Weighted Anderson clusters for a spin-(½, ½, ½, 5/2, ½) Heisenberg strip with five sites, one pentagon and one hexagon per cell

Each cell n ∈ ℤ has spins aₙ, bₙ, cₙ, dₙ and fₙ of lengths ½, ½, ½, 5/2 and ½ (ħ = 1), and

H = Σₙ [aₙ·bₙ + aₙ·cₙ + aₙ·dₙ + bₙ·fₙ + cₙ·aₙ₊₁ + dₙ·bₙ₊₁ + fₙ·cₙ₊₁].

Bound the ground-state energy per cell, e, by sharing each coupling among its copies in a finite cluster, equally and then optimally.

Gaps come from the printed, rounded bounds.

If the translates of K add up to H, then e is at least K's lowest level. All bounds are verified and rounded outwards. On the consecutive sites a₁, b₁, c₁, d₁, f₁, a₂, b₂, c₂ (written a₁…c₂), equal shares give

K = (1/2) (a₁·b₁ + a₂·b₂ + a₁·c₁ + a₂·c₂) + a₁·d₁ + b₁·f₁ + c₁·a₂ + d₁·b₂ + f₁·c₂.

The lowest sectors of K begin at −3.891 for total spin 0 (6 multiplets), −5.231 for 1 (21), −5.3775 for 2 (35) and −4.479 for 3 (35). So e ≥ −5.378.

The lowest multiplet has ⟨a₁·b₁⟩ = −0.18 and ⟨a₂·b₂⟩ = 0.001; ⟨a₁·c₁⟩ = −0.07 and ⟨a₂·c₂⟩ = −0.18. To first order, moving part of a positive coupling to a copy with a higher mean raises the level. Optimizing and rounding gives

K = a₂·b₂ + a₁·c₁ + a₁·d₁ + b₁·f₁ + c₁·a₂ + d₁·b₂ + f₁·c₂.

The lowest sectors of K begin at −3.805 for total spin 0, −5.305 for 1, −5.305 for 2 and −4.755 for 3. So e ≥ −5.305.

Matrix-product states of bond dimension χ give e ≤ −3.767 (χ = 2), −4.177 (χ = 4), −4.536 (χ = 8), −4.571 (χ = 16), −4.577 (χ = 32) and −4.580 (χ = 48). For 9 of the 14 clusters tried, picked by their results, the table has the lower bound with equal shares, that level's total spin, and the bound with optimized shares. A gap is the distance to −4.580 as a fraction of |e| ≈ 4.580.

cluster | spins | states | equal shares | total spin | gap | optimized | gap | time
c₁…f₂ | 8 | 2304 | −5.047 | 0 | 10% | −5.047 | 10% | 0.03 s
f₁…c₃ | 9 | 1536 | −5.341 | 3/2 | 17% | −5.187 | 13% | 0.1 s
a₁…d₂ | 9 | 4608 | −5.041 | 9/2 | 10% | −4.955 | 8.2% | 0.2 s
b₁…f₂ | 9 | 4608 | −5.010 | ½ | 9.4% | −5.000 | 9.2% | 0.09 s
c₁…a₃ | 9 | 4608 | −4.999 | ½ | 9.1% | −4.997 | 9.1% | 0.1 s
d₁…b₃ | 9 | 4608 | −4.988 | ½ | 8.9% | −4.956 | 8.2% | 0.08 s
a₁…f₂ | 10 | 9216 | −4.944 | 5 | 7.9% | −4.840 | 5.7% | 0.5 s
a₁…a₃ | 11 | 18432 | −4.901 | 9/2 | 7.0% | −4.814 | 5.1% | 1 s
b₁…b₃ | 11 | 18432 | −4.888 | ½ | 6.7% | −4.867 | 6.3% | 0.9 s

So −4.814 ≤ e ≤ −4.580. The lower bound comes from the row a₁…a₃, whose shares are listed below. The cluster f₁…c₃, which cuts b₁·f₁, c₁·a₂, d₁·b₂ on the left and a₃·d₃, b₃·f₃, c₃·a₄ on the right, leaves an optimized gap of 0.607, which is 1.6 times the 0.375 of a₁…d₂, which cuts c₀·a₁, d₀·b₁, f₀·c₁ on the left and b₂·f₂, c₂·a₃, d₂·b₃ on the right. On f₁…c₃ optimizing gains 0.154. With the rest kept equal, reweighting aₙ·bₙ alone recovers 4% of the unrounded gain; aₙ·cₙ alone, 71%; fₙ·cₙ₊₁ alone, 19% (separate gains need not add up).

On a₁…a₃, the rounded shares below, listed from left to right, prove e ≥ −4.814. At the optimum, some state of the lowest level gives all copies of a term one mean. The means are uncertified.

term | copies' means at equal shares | new shares | common mean at the optimum | trial state
aₙ·bₙ | −0.26, 0.09 | 0.17, 0.83 | −0.143 | −0.177
aₙ·cₙ | −0.29, −0.17 | 0.44, 0.56 | −0.146 | −0.050
aₙ·dₙ | −1.63, −1.66 | 0.36, 0.64 | −1.645 | −1.672
bₙ·fₙ | −0.42, −0.24 | 0.31, 0.69 | −0.279 | −0.174
cₙ·aₙ₊₁ | −0.30, −0.42 | 0.71, 0.29 | −0.276 | −0.153
dₙ·bₙ₊₁ | −1.73 | 1 | −1.688 | −1.689
fₙ·cₙ₊₁ | −0.52 | 1 | −0.637 | −0.664

With coupling J on fₙ·cₙ₊₁, the cluster a₁…c₂ has these rounded best shares. The upper bounds use χ ≤ 16.

J | equal-share bound | shares of aₙ·bₙ | aₙ·cₙ | e ≥ | e ≤
0.25 | −5.125 | 0, 1 | 1, 0 | −5.069 | −4.140
0.5 | −5.178 | 0, 1 | 1, 0 | −5.113 | −4.254
1.5 | −5.665 | 0, 1 | 0.75, 0.25 | −5.594 | −4.915
2 | −5.992 | 0, 1 | 0.75, 0.25 | −5.921 | −5.271